Raising a lower bound with T1 and T2 operators, a few at a time: 6 electrons in 5 orbitals of NF at 2.20 Å, with one electron removed

NF, with its nuclei 2.20 Å apart along z. We keep 6 electrons in 5 atom-centred combinations of ROHF/cc-pVTZ orbitals of the triplet, and freeze the other 10. They are 1 = p(N→F), 2 = p(F→N), 3 = s(N), 4 = px(N), 5 = py(N).

Let a_p and b_p remove an up and a down electron from orbital p, and E_pq = a_p†a_q + b_p†b_q. Then H = Σ h_pq E_pq + ½ Σ (pq|rs) (E_pq E_rs − δ_qr E_ps) is defined by these rounded integrals, with h_pq = h_qp and (pq|rs) = (qp|rs) = (rs|pq). Any others are set to zero. That can drop small repulsion integrals, apart from their mean field, which we add to h. With that and the rounding, this H is only a model of the active space. Energies are in millihartree.
h11 = −3270, h22 = −2187, h33 = −3723, h44 = −3294, h55 = −3294, h12 = −14, h13 = −105, h23 = −36
(11|11) = 717, (11|22) = 288, (11|33) = 678, (11|44) = 656, (11|55) = 656, (22|22) = 877, (22|33) = 251, (22|44) = 254, (22|55) = 254, (33|33) = 711, (33|44) = 702, (33|55) = 702, (44|44) = 752, (44|55) = 675, (55|55) = 752
(12|12) = 5, (13|13) = 134, (14|14) = 37, (15|15) = 37, (34|34) = 144, (35|35) = 144, (45|45) = 38
(11|12) = −13, (11|13) = 28, (11|23) = 2, (22|12) = −13, (22|13) = 48, (22|23) = −12, (33|12) = −16, (33|13) = −20, (33|23) = 2, (44|12) = −15, (44|13) = 5, (55|12) = −15, (55|13) = 5
(12|13) = 7, (13|23) = −6, (14|24) = −2, (14|34) = 9, (15|25) = −2, (15|35) = 9, (24|34) = −2, (25|35) = −2

Here we take one electron away, and keep the same orbitals and geometry.

E₀ is the lowest energy of this finite-basis H for 5 electrons with total spin 1/2. ⟨H⟩ is linear in the moments γ_pq = ⟨E_pq⟩ and Γ(pq|rs) = ⟨E_pq E_rs⟩ − δ_qr γ_ps, the spin-free one- and two-electron reduced density matrices (RDMs). As H is real, we can take the state to be real, with γ_pq = γ_qp and Γ(pq|rs) = Γ(rs|pq) = Γ(qp|sr). Minimizing ⟨H⟩ over all values of the moments that meet a chosen set of necessary conditions is a semidefinite program, and gives a lower bound (the variational 2-RDM method, or bootstrap).

Our operators are the excitations E_pq, the triplet excitations M_pq = √6 b_p†a_q, the singlet pairs S_pq = b_q a_p + b_p a_q, the triplet pairs T_pq = √6 a_q a_p, the hole pairs S† and T†, and c_p = √2 a_p and c†. The square roots only clear fractions. Averaging a state over all directions of its spin leaves γ and Γ unchanged, so we always do so, for trial states too. Then γ and Γ determine the averages of our operators' products, through ⟨a_p†a_q⟩ = γ_pq/2, ⟨a_p†b_r†b_s a_q⟩ = [2Γ(pq|rs) + Γ(ps|rq)]/6 and ⟨a_p†a_r†a_s a_q⟩ = [Γ(pq|rs) − Γ(ps|rq)]/6, and the same with a and b exchanged.

The N-representability conditions that we impose are:
- Sum rules, two for the number of electrons and one for the total spin: Σ γ_pp = 5, Σ_r Γ(pq|rr) = 4γ_pq and Σ Γ(pq|qp) = −4.
- The square O†O has ⟨O†O⟩ ≥ 0 for every real combination O of the operators in a chosen basis, so that their moment matrix ⟨A†B⟩ is positive semidefinite. It has a block for each type of operator, and the constant 1 counts as type E. Complete blocks give the P (S, T), Q (S†, T†) and G (E, M) conditions.

For a cubic operator O, the three-body terms cancel in the anticommutator {O†, O} = O†O + OO†, which we take as its square. So ⟨{O†, O}⟩ ≥ 0 is one more condition on the same moments (Erdahl). Cubic operators in the basis get blocks of their own, with entries ⟨{A†, B}⟩. The blocks Ec and Ma hold the products E_pq c_r (spin 1/2) and M_pq a_r (spin 3/2), and if complete they give the T2 condition. Sc and Ta hold S_pq c_r (spin 1/2) and T_pq a_r (spin 3/2), and give T1. Not all are independent, as S_pq c_r + S_qr c_p + S_rp c_q = 0.

This H is small enough to diagonalize, so we do that first. To make a trial state, we take the main kets of the exact lowest state, and optimize and round their amplitudes. This trial state, which we don't normalize, gives an upper bound. In its kets, pq creates the singlet pair a_p†b_q† + a_q†b_p†, pp creates a_p†b_p†, and a lone p creates a_p†.
ψ = 100|12 33 4⟩ + 40|14 33 2⟩ + 21|11 33 4⟩ + 17|22 33 4⟩ − 14|12 55 4⟩ − 7|11 23 4⟩ − 6|14 55 2⟩ − 3|11 34 2⟩ − 3|11 55 4⟩ − 3|13 22 4⟩ − 2|11 22 4⟩ − 2|22 55 4⟩
Its energy is U ≈ −11388.522. The orbitals hold 1.01, 0.99, 1.96, 1.00 and 0.04 electrons. By the gap we mean U minus the lower bound, and by a gain or loss a rise or fall of the lower bound. We also use E₀ to judge our progress and decide when to stop.

We start with every linear and quadratic operator in the basis. The bound is then −11408.78.

At each step we look for single operators or small groups that would rule out the current minimizer, and shortlist them, mainly by cheap estimates that use ψ. We try each candidate by solving again, and keep the one that raises the bound most per operator. Those that we show or work through are picked afterwards: the winner, and a sample that favours large gains and violations. Choices are made before rounding, and ties or very near ties are broken arbitrarily. Gains, losses and computed bounds follow from the rounded gaps, so a very small gain or loss shows as zero. Moments, matrix entries, weights and other diagnostics are each rounded from unrounded values, so they can disagree in the last digits, or show as zero when small. Numbers are computed in floating point unless they are called proved. Proved bounds are rounded outwards, and the windows between them come from the printed numbers. By the minimizer we mean the optimal moments, taken near their analytic centre if they aren't unique.

In tables, O combines the new operators, and perhaps some already in the basis, so that its square has a negative average at the minimizer.

Step 1, showing only what we keep:
step | gap | add | O | ⟨{O†, O}⟩ | in ψ | gain
1 | 20.26 | M31a2, M32a3 | M32a3 − 0.3 M31a2 | −0.11 | 0.022 | 1.79

The dual solution is a certificate: it writes ⟨H⟩ as the bound plus nonnegative terms, such as weighted squares. A term's slack is its value in ψ, so the slacks add up to the gap and show where the bound, or ψ, falls short. In a tight certificate, an operator's square can therefore have a large weight only if the operator nearly annihilates ψ. A certificate's split into squares isn't unique, so squares that we quote in different places can come from different splits.

Step 2. The gap is 18.47. We try 27 candidates, and show 7.
Terms with most slack, taking at most one from each block: the square of M33 − 0.32 M22 + 0.3 M21 − 0.18 M32 + … with weight 41 has 3.7; the square of S33† + 0.21 S44† + 0.21 S55† + 0.21 S11† + … with weight 152 has 3.4; the square of E22 + 0.81 E31 + 0.19 E11 − 1.21 + … with weight 45 has 1.4.
Gains from some candidates: E14c3, E33c4 and E34c3 → 1.92; M11a3 → 0.55; M12a3 → 0.25; M22a3 → 0.24; S11c3 and S12c3 → 0.59; S45c3 → 0.57; T12a3 → 0.03.
A larger group can help where its members can't. So when progress is slow, we may also add many of a block's operators at once, and repeatedly drop those that the certificate needs least. Of the groups along the way that are small enough for one step (never over 14) and keep over 15% of the gain that the pruning starts with, we take the one that gains most per operator. Blocks that are hardly violated or lack fewer than four operators are left out. A dash means that the operators added gain too little to be worth pruning, or that pruning left no such group. In block Ec the pruning starts from only 64 of the missing operators.
block | lowest eigenvalue if complete | missing operators | gain from all | group left by pruning | its gain | per operator
Ec | −0.10 | 125 | 14.74 | E12c1, E22c2, E31c3, E33c2, E42c4, E52c5 | 5.92 | 0.99
Ma | −0.26 | 48 | 6.10 | M11a2, M11a3, M11a4, M11a5, M12a3, M21a2, M22a4, M22a5, M31a3, M41a4, M44a5, M51a5, M54a5 | 3.96 | 0.30
Sc | −0.23 | 50 | 6.95 | S11c3, S13c2, S22c1, S22c3, S45c3 | 2.31 | 0.46
Ta | −0.013 | 10 | 0.03 | – | – | –
We keep E12c1, E22c2, E31c3, E33c2, E42c4 and E52c5.

Step 3, showing only what we keep:
step | gap | add | O | ⟨{O†, O}⟩ | in ψ | gain
3 | 12.55 | E11c2 | (no short one found with round coefficients and a sizeable violation) | – | – | 0.78

Step 4. The gap is 11.77. We try 51 candidates, and show 4.
Gains from some candidates: E13c1 → 0.41; M12a3 and M22a3 → 0.75; S11c2, S12c3 and S22c1 → 0.27; S44c3 → 0.01.
We again add many operators at once and prune them. In block Ec the pruning starts from only 64 of the missing operators.
block | lowest eigenvalue if complete | missing operators | gain from all | group left by pruning | its gain | per operator
Ec | −0.081 | 118 | 8.04 | E13c1, E14c3, E15c3, E33c4, E33c5, E34c3, E35c3 | 2.47 | 0.35
Ma | −0.16 | 48 | 2.18 | M11a3, M12a3 | 1.14 | 0.57
Sc | −0.10 | 50 | 1.77 | S13c2, S22c3 | 0.30 | 0.15
We keep M11a3 and M12a3.

Step 5. The gap is 10.63. We try 51 candidates, and show 4.
Terms with most slack: the square of E22c2 + 0.3 E12c1 + 0.23 E42c4 + 0.23 E52c5 + … with weight 146 has 3.2; the square of M33 − 0.13 M32 + 0.13 M31 − 0.1 M22 + … with weight 82 has 1.5; the square of E34 + 0.11 E14 + 0.09 E43 − 0.04 E24 + … with weight 32 has 1.1.
Gains from some candidates: E12c2 → 0.25; E32c2 → 0.41; M42a4 → 0.12; M53a5 → 0.15.
We again add many operators at once and prune them. In block Ec the pruning starts from only 64 of the missing operators.
block | lowest eigenvalue if complete | missing operators | gain from all | group left by pruning | its gain | per operator
Ec | −0.088 | 118 | 7.02 | E14c3, E15c3, E33c4, E33c5, E34c3, E35c3 | 1.84 | 0.31
Ma | −0.17 | 46 | 1.04 | M22a3, M43a4, M53a5 | 0.53 | 0.18
Sc | −0.075 | 50 | 1.68 | S11c2, S11c3, S13c2, S22c1, S22c3, S33c2 | 0.80 | 0.13
We keep E32c2, which takes two electrons from p(F→N) and puts one into s(N).

If a square averages to −v at the minimizer, forcing it up to zero should raise the bound by about kv²/2, where k is its stiffness. A new operator often gains more than that, since it allows other squares too. One extra solve gives the stiffness of every square: 1/k = gᵀ(∇²Φ)⁻¹g, where g is the gradient of that average with respect to the independent moments, and Φ = −μ Σ log det is the interior-point solver's barrier, summed over the blocks and scalar inequalities, at the central path's point with μ = gap/200.

Step 6. The gap is 10.22. We try 52 candidates, and show 9.
Slack in each block or other part of the certificate, leaving out any that rounds to zero: E 2.2, M 1.3, S 0.8, S† 2.7, Ec 2.9, Ma 0.3.
The minimizer has Γ(33|44) = 1.26 (1.96 in ψ). For A = S44c3,
⟨{A†, A}⟩ = 8 − 4γ33 − 8γ44 + 4Γ(33|44) + 4Γ(44|44) = −0.0036
So O = A has ⟨{O†, O}⟩ = −0.0036, against 0 in ψ.
Adding S44c3 would give the enlarged matrix the lowest eigenvalue −0.0036, whose eigenvector's square has stiffness 27, which suggests a gain of less than 0.01. It gains 0.00.
Other candidates:
add | lowest eigenvector of the enlarged matrix | eigenvalue −v | eigenvector's square in ψ | k | kv²/2 | gain
E12c2 | 0.7 E22c2 + 0.6 E12c2 + 0.2 E12c1 + 0.2 E42c4 + … | −0.031 | 0.028 | 440 | 0.21 | 0.32
E12c2, E22c1, E33c1 | 0.6 E22c2 + 0.6 E12c2 + 0.3 E22c1 + 0.2 E42c4 + … | −0.048 | 0.031 | 210 | 0.24 | 0.55
E13c1 | 0.9 E22c2 + 0.3 E12c1 + 0.2 E42c4 + 0.04 E13c1 + … | −0.0027 | 0.016 | 89000 | 0.32 | 0.36
E22c1 | 0.8 E22c2 + 0.3 E31c3 + 0.3 E22c1 + 0.2 E12c1 + … | −0.014 | 0.024 | 1700 | 0.17 | 0.39
M11a2 | M32a3 + 0.1 M12a3 − 0.1 M11a3 + 0.08 M11a2 + … | −0.0027 | 0.013 | 23000 | 0.08 | 0.12
M42a4 | M32a3 + 0.1 M12a3 − 0.09 M11a3 − 0.05 M42a4 + … | −0.0024 | 0.012 | 34000 | 0.10 | 0.11
S13c2, S22c3 | 0.9 S22c3 + 0.4 S13c2 | −0.039 | 0.042 | 380 | 0.29 | 0.26
S55c3 | S55c3 | −0.0036 | 0.024 | 27 | <0.01 | 0.00
We keep E22c1, which takes two electrons from p(N→F) and p(F→N) and puts one into p(F→N).

Step 7. The gap is 9.83. We try 46 candidates, and show 9.
The minimizer has Γ(11|22) = 0.67 (0.96 in ψ). For A = S22c1 and B = S11c2,
⟨{A†, A}⟩ = 8 − 4γ11 − 8γ22 + 4Γ(11|22) + 4Γ(22|22) = 0.02
⟨{A†, B}⟩ = 4γ12 − 4Γ(11|12) − 4Γ(12|22) = 0.34, ⟨{B†, B}⟩ = 8 − 8γ11 − 4γ22 + 4Γ(11|11) + 4Γ(11|22) = 1.07
So O = A − 0.3B has ⟨{O†, O}⟩ = −0.088, against 0.0033 in ψ.
Adding S11c2 and S22c1 would give eigenvalue −0.080 and stiffness 41, so we expect 0.13. They gain 0.16, though neither helps alone.
Other candidates:
add | eigenvector | −v | in ψ | k | kv²/2 | gain
E13c1 | 0.9 E22c2 + 0.3 E12c1 + 0.2 E42c4 + 0.05 E13c1 + … | −0.0030 | 0.016 | 74000 | 0.33 | 0.42
E41c4 | 0.9 E22c2 + 0.3 E12c1 + 0.2 E42c4 − 0.05 E41c4 + … | −0.0021 | 0.019 | 4800 | 0.01 | 0.01
E51c5 | 0.9 E22c2 + 0.3 E12c1 + 0.2 E52c5 − 0.05 E51c5 + … | −0.0021 | 0.018 | 4800 | 0.01 | 0.01
E55c3 | 0.9 E22c2 + 0.3 E12c1 + 0.2 E42c4 − 0.016 E55c3 + … | −0.00030 | 0.017 | 320000 | 0.01 | 0.04
M11a2 | M32a3 + 0.1 M12a3 − 0.1 M11a3 + 0.1 M11a2 + … | −0.0039 | 0.019 | 16000 | 0.12 | 0.16
M42a4 | M32a3 + 0.1 M12a3 − 0.1 M11a3 − 0.05 M42a4 + … | −0.0021 | 0.013 | 39000 | 0.09 | 0.10
S11c2, S11c3, S22c1 | 0.9 S22c1 + 0.4 S11c3 − 0.3 S11c2 | −0.11 | 0.030 | 38 | 0.23 | 0.36
S55c3 | S55c3 | −0.0039 | 0.024 | 15 | <0.01 | 0.00
We keep E13c1, which takes two electrons from p(N→F) and s(N) and puts one into p(N→F).

Step 8. The gap is 9.41. We try 67 candidates, and show 5.
Gains from some candidates: E14c3, E33c4, E34c1, E34c2 and E34c3 → 0.97; E33c5 and E35c3 → 0.15; M11a2 → 0.11; S11c2 and S22c1 → 0.24; S12c3 and S22c3 → 0.25.
We again add many operators at once and prune them. In block Ec the pruning starts from only 64 of the missing operators.
block | lowest eigenvalue if complete | missing operators | gain from all | group left by pruning | its gain | per operator
Ec | −0.038 | 115 | 5.80 | E14c3, E15c3, E33c4, E33c5, E34c3, E35c3 | 1.69 | 0.28
Ma | −0.017 | 46 | 0.36 | – | – | –
Sc | −0.14 | 50 | 1.31 | S11c2, S11c3, S13c2, S22c1, S22c3 | 0.90 | 0.18
We keep E14c3, E15c3, E33c4, E33c5, E34c3 and E35c3.

Step 9. The gap is 7.72. We try 70 candidates, and show 7.
Terms with most slack: the square of E22c2 + 0.3 E12c1 + 0.23 E42c4 + 0.23 E52c5 + … with weight 148 has 3.0; the square of E22 + 0.63 E31 + 0.18 E11 − 1.4 + … with weight 74 has 1.0.
Gains from some candidates: E34c1 → 0.22; E35c1 → 0.22; M21a3 → 0.04; M22a3 → 0.10; S11c2 and S22c1 → 0.25; S11c2, S22c1 and S23c1 → 0.50; S45c1 and S45c3 → 0.01.
We again add many operators at once and prune them. In block Ec the pruning starts from only 64 of the missing operators.
block | lowest eigenvalue if complete | missing operators | gain from all | group left by pruning | its gain | per operator
Ec | −0.038 | 109 | 4.11 | E22c3, E31c1, E33c1, E34c1, E35c1, E44c3, E55c3 | 1.62 | 0.23
Ma | −0.0075 | 46 | 0.22 | – | – | –
Sc | −0.17 | 50 | 1.46 | S13c2, S22c1, S22c3 | 0.45 | 0.15
We keep E22c3, E31c1, E33c1, E34c1, E35c1, E44c3 and E55c3.

Step 10. The gap is 6.10. We try 52 candidates, and show 10.
The minimizer has Γ(13|33) = 0.11 (0.06 in ψ; coefficient −40 in ⟨H⟩, counting every term with this moment) and γ33 = 1.946 (1.956 in ψ). For A = M32a3, B = M12a3, C = M31a2 and D = M22a3,
⟨{A†, A}⟩ = 3γ33 − Γ(22|33) − 2Γ(23|32) − 3Γ(33|33) = 0.0441
⟨{A†, B}⟩ = 3γ13 − Γ(12|23) − 2Γ(13|22) − 3Γ(13|33) = −0.1520, ⟨{B†, B}⟩ = 3γ11 − 2Γ(11|22) − 2Γ(11|33) − Γ(12|21) − Γ(13|31) + Γ(22|33) − Γ(23|32) = 1.28
⟨{A†, C}⟩ = Γ(12|23) − Γ(13|22) + 3Γ(13|33) = 0.162, ⟨{B†, C}⟩ = 3Γ(13|13) = −0.272, ⟨{C†, C}⟩ = 3γ33 + Γ(11|22) − 2Γ(11|33) − Γ(12|21) − Γ(13|31) − 2Γ(22|33) − Γ(23|32) = 1.19
⟨{A†, D}⟩ = 3γ23 − 3Γ(22|23) − 3Γ(23|33) = −0.148, ⟨{B†, D}⟩ = 3γ12 − 3Γ(12|22) − 2Γ(12|33) − Γ(13|32) = −0.39, ⟨{C†, D}⟩ = 3Γ(13|23) = 0.12, ⟨{D†, D}⟩ = 3γ22 − 3Γ(22|22) − Γ(22|33) − 2Γ(23|32) = 2.85
So O = A + 0.12B − 0.1C + 0.07D has ⟨{O†, O}⟩ = −0.0029, against 0.0037 in ψ.
Adding M22a3 would give eigenvalue −0.0044 and stiffness 6900, so we expect 0.07. It gains 0.10.
Other candidates:
add | eigenvector | −v | in ψ | k | kv²/2 | gain
E13c2 | 0.7 E31c3 + 0.4 E22c2 + 0.3 E33c1 − 0.06 E13c2 + … | −0.0041 | 0.010 | 15000 | 0.13 | 0.28
E21c3 | 0.8 E31c3 + 0.4 E33c1 − 0.3 E32c2 + 0.07 E21c3 + … | −0.0058 | 0.0052 | 7400 | 0.12 | 0.09
E23c4 | 0.9 E34c3 + 0.4 E33c4 + 0.1 E14c3 − 0.03 E23c4 + … | −0.00056 | 0.0038 | 14000 | <0.01 | 0.00
E25c3 | 0.9 E35c3 + 0.4 E33c5 + 0.1 E15c3 + 0.021 E25c3 + … | −0.00080 | 0.0042 | 9300 | <0.01 | 0.00
E34c4 | 0.8 E31c3 + 0.4 E33c1 − 0.3 E32c2 + 0.03 E34c4 + … | −0.00059 | 0.0047 | 16000 | <0.01 | 0.01
E35c2 | 0.9 E35c3 + 0.4 E33c5 + 0.1 E15c3 + 0.07 E35c2 + … | −0.0054 | 0.0048 | 4400 | 0.06 | 0.03
E53c2 | 0.9 E35c3 + 0.4 E33c5 + 0.1 E15c3 + 0.03 E53c2 + … | −0.00082 | 0.0056 | 22000 | 0.01 | 0.02
S11c2, S22c1 | S22c1 − 0.2 S11c2 | −0.074 | 0.0035 | 53 | 0.15 | 0.12
S11c2, S22c1, S23c1 | S22c1 − 0.2 S11c2 − 0.2 S23c1 | −0.10 | 0.021 | 66 | 0.33 | 0.33
We keep E13c2, which takes two electrons from p(F→N) and s(N) and puts one into p(N→F).

Step 11. The gap is 5.82. We try 52 candidates, and show 7.
Gains from some candidates: E24c3 → 0.00; E33c3 → 0.20; E34c4 → 0.04; E35c2 → 0.06; M22a3 → 0.09; S11c2, S11c3 and S22c1 → 0.20; S11c2, S22c1 and S23c1 → 0.30.
We again add many operators at once and prune them. In block Ec the pruning starts from only 64 of the missing operators.
block | lowest eigenvalue if complete | missing operators | gain from all | group left by pruning | its gain | per operator
Ec | −0.026 | 101 | 2.21 | E34c2, E35c2 | 0.46 | 0.23
Ma | −0.032 | 46 | 0.22 | – | – | –
Sc | −0.15 | 50 | 1.41 | S11c2, S11c3, S14c3, S22c1, S22c3, S24c3, S33c1, S33c2, S44c2, S44c3, S55c2, S55c3 | 0.68 | 0.057
We keep E34c2 and E35c2.

Step 12. The gap is 5.36. We try 51 candidates, and show 5.
Slack by part: E 0.2, M 0.3, S 1.2, S† 0.5, Ec 3.1, Ma 0.1.
Gains from some candidates: E33c3 → 0.22; E35c5 → 0.05; E41c4 → 0.00; S11c2, S11c3 and S22c1 → 0.20; S11c2 and S22c1 → 0.08.
We again add many operators at once and prune them. In block Ec the pruning starts from only 64 of the missing operators.
block | lowest eigenvalue if complete | missing operators | gain from all | group left by pruning | its gain | per operator
Ec | −0.023 | 99 | 1.75 | E34c4, E35c5 | 0.26 | 0.13
Ma | −0.0069 | 46 | 0.12 | – | – | –
Sc | −0.10 | 50 | 1.35 | S11c2, S11c3, S14c3, S22c1, S22c3, S24c3, S33c1, S33c2, S44c3, S55c3 | 0.59 | 0.059
We keep E33c3, which takes two electrons from s(N) and puts one into s(N).

Step 13. The gap is 5.14. We try 69 candidates, and show 7.
Terms with most slack: the square of E22c2 + 0.64 E31c3 + 0.31 E12c1 + 0.28 E33c1 + … with weight 114 has 2.3.
Gains from some candidates: E13c5 and E31c5 → 0.12; E31c5 and E53c2 → 0.04; M31a3 → 0.02; S11c2, S11c3 and S22c1 → 0.24; S11c2 and S22c1 → 0.13; S11c3 and S22c1 → 0.03; S11c3 and S22c3 → 0.03.
We again add many operators at once and prune them. In block Ec the pruning starts from only 64 of the missing operators.
block | lowest eigenvalue if complete | missing operators | gain from all | group left by pruning | its gain | per operator
Ec | −0.019 | 98 | 1.53 | E11c3, E13c3, E13c5, E21c1, E21c3, E23c1, E24c3, E25c3, E31c5, E32c3, E34c4, E35c5, E41c4, E51c5 | 0.85 | 0.061
Ma | −0.0092 | 46 | 0.10 | – | – | –
Sc | −0.10 | 50 | 1.39 | S11c2, S11c3, S22c1, S22c3, S44c3, S55c3 | 0.44 | 0.073
We keep S11c2, S11c3 and S22c1.

Step 14. The gap is 4.90. We try 56 candidates, and show 5.
Gains from some candidates: E13c5 → 0.04; E23c2 → 0.07; E35c5 → 0.00; M31a3 → 0.05; S22c3 → 0.03.
We again add many operators at once and prune them. In block Ec the pruning starts from only 64 of the missing operators.
block | lowest eigenvalue if complete | missing operators | gain from all | group left by pruning | its gain | per operator
Ec | −0.019 | 98 | 1.48 | E11c3, E12c3, E13c5, E21c1, E23c2, E31c2, E31c4, E31c5, E32c1, E32c3, E34c4, E35c5, E41c4, E51c5 | 0.83 | 0.059
Ma | −0.016 | 46 | 0.16 | – | – | –
Sc | −0.058 | 47 | 1.15 | S22c3, S33c2, S44c3, S55c3 | 0.34 | 0.085
We keep S22c3, S33c2, S44c3 and S55c3.

Step 15. The gap is 4.56. We try 52 candidates, and show 4.
Gains from some candidates: E13c4 → 0.04; E13c5 → 0.04; S23c1 → 0.06; S45c3 → 0.15.
We again add many operators at once and prune them. In block Ec the pruning starts from only 64 of the missing operators.
block | lowest eigenvalue if complete | missing operators | gain from all | group left by pruning | its gain | per operator
Ec | −0.017 | 98 | 1.27 | E13c5, E23c2, E31c5, E32c3 | 0.23 | 0.058
Ma | −0.019 | 46 | 0.15 | – | – | –
Sc | −0.050 | 43 | 0.81 | S33c1, S45c3 | 0.25 | 0.13
We keep S45c3, which takes three electrons from s(N), px(N) and py(N).

Steps 16 and 17, showing only what we keep:
step | gap | add | O | ⟨{O†, O}⟩ | in ψ | gain
16 | 4.41 | S33c1 | S22c3 − 0.9 S11c3 − 0.1 S33c1 + 0.1 S33c2 | −0.014 | 0.016 | 0.10
17 | 4.31 | E12c2 | (no short one found with round coefficients and a sizeable violation) | – | – | 0.07

Step 18. The gap is 4.24. We try 64 candidates, and show 7.
Gains from some candidates: E13c4 and E31c4 → 0.13; E13c5 → 0.05; E21c3 → 0.06; M31a3 → 0.02; S11c4, S14c3 and S24c3 → 0.00; S15c3, S25c3 and S33c5 → 0.01; S44c2 → 0.02.
We again add many operators at once and prune them. In block Ec the pruning starts from only 64 of the missing operators.
block | lowest eigenvalue if complete | missing operators | gain from all | group left by pruning | its gain | per operator
Ec | −0.011 | 97 | 1.18 | E13c4, E13c5, E21c3, E31c4, E31c5, E32c3 | 0.41 | 0.068
Ma | −0.0088 | 46 | 0.12 | – | – | –
Sc | −0.029 | 41 | 0.54 | S44c2, S55c2 | 0.09 | 0.045
We keep E13c4, E13c5, E21c3, E31c4, E31c5 and E32c3.

Step 19, showing only what we keep:
step | gap | add | O | ⟨{O†, O}⟩ | in ψ | gain
19 | 3.83 | S44c2, S55c2 | S22c3 − 0.8 S11c3 + 0.1 S33c2 + 0.1 S44c2 + 0.1 S55c2 − 0.07 S33c1 | −0.012 | 0.035 | 0.12

At steps 1, 16 and 19 we also tried adding many operators at once and pruning them, but got no better small group. With 49 operators added, the bound is −11392.23 and the gap is 3.71. We stop here, after trying two more steps and undoing them, because they gain little per operator. The first one's best candidate, E11c1, would gain only 0.04. Adding many operators at once and pruning them gives no better small group.

To judge what completing one block would gain, we can add up kv²/2 over the negative eigenvectors that it would have at the last minimizer:
block | lowest eigenvalue | Σ kv²/2 | gain
Ec | −0.0066 | 0.27 | 0.69
Ma | −0.058 | 0.14 | 0.19
Sc | −0.024 | 0.27 | 0.46
Ta | 0.084 | 0 | 0.00
Completing every cubic block would leave a gap of 2.372.

Call an orbital full if it holds over 1.5 electrons in ψ, empty if under 0.5, and otherwise half-full. This is what the bound loses when a whole class of operators is taken out of the basis, leaving aside the constant and any linear operators:
block | takes electrons from | puts them into | operators | loss
Ec | half-full, half-full | half-full | 6 | 2.50
Ec | full, half-full | half-full | 7 | 2.11
Ec | empty, full | half-full | 2 | 0.73
Ec | half-full, half-full | full | 5 | 1.98
Ec | full, half-full | full | 6 | 7.71
Ec | empty, half-full | full | 3 | 0.79
Ec | full, full | full | 1 | 0.11
Ec | empty, full | full | 2 | 2.36
Ec | empty, half-full | empty | 1 | 2.45
Ec | empty, full | empty | 1 | 0.43
Ma | full, half-full | half-full | 2 | 0.39
Ma | half-full, half-full | full | 1 | 0.32
Ma | full, half-full | full | 1 | 0.55
Sc | half-full, half-full, half-full | – | 3 | 0.43
Sc | full, half-full, half-full | – | 3 | 0.86
Sc | full, full, half-full | – | 2 | 0.28
Sc | empty, full, half-full | – | 1 | 0.27
Sc | empty, empty, half-full | – | 1 | 0.09
Sc | empty, empty, full | – | 1 | 0.37

The sum-of-squares certificate for the conditions that we chose, rounded to rational numbers and verified in exact arithmetic, proves E₀ ≥ −11392.24. These are some of its main squares:
weight | operator | slack
239 | S33† + 0.15 S13† + 0.15 S11† + 0.15 S44† + … | 0.17
78 | E22c2 + 0.4 E31c3 + 0.31 E12c1 − 0.21 E33c2 + … | 1.44
57 | E34c3 + 0.5 E33c4 + 0.1 E14c3 + 0.08 E34c1 + … | 0.15
57 | E35c3 + 0.5 E33c5 + 0.1 E15c3 + 0.08 E35c1 + … | 0.13
38 | E31c3 + 0.49 E33c1 − 0.43 E32c2 + 0.2 E31c1 + … | 0.10
11 | S22c3 − 0.71 S11c3 + 0.39 S22c1 + 0.09 S33c2 + … | 0.11
To see why E34c3 and E33c4 go together, note that E34c3|12 33 4⟩ = −0.5 E33c4|12 33 4⟩. So this ket of ψ is annihilated by E34c3 + 0.5 E33c4. Its square averages to 0.004 in ψ, against 2.0 for E34c3 alone.
Note that (E35c3)†|12 33 4⟩ = −0.5 (E33c5)†|12 33 4⟩. So this ket of ψ is annihilated by the adjoint of E35c3 + 0.5 E33c5. Its square averages to 0.008 in ψ, against 2.0 for E35c3 alone.
Note that E31c3|12 33 4⟩ = −0.5 E33c1|12 33 4⟩. So this ket of ψ is annihilated by E31c3 + 0.5 E33c1. Its square averages to 0.012 in ψ, against 2.0 for E31c3 alone.

With the trial state, we have proved −11392.24 ≤ E₀ ≤ −11388.52, a window of 3.72. Our earlier diagonalization gave E₀ ≈ −11388.73, so the lower bound is off by 3.51 and the upper by 0.21.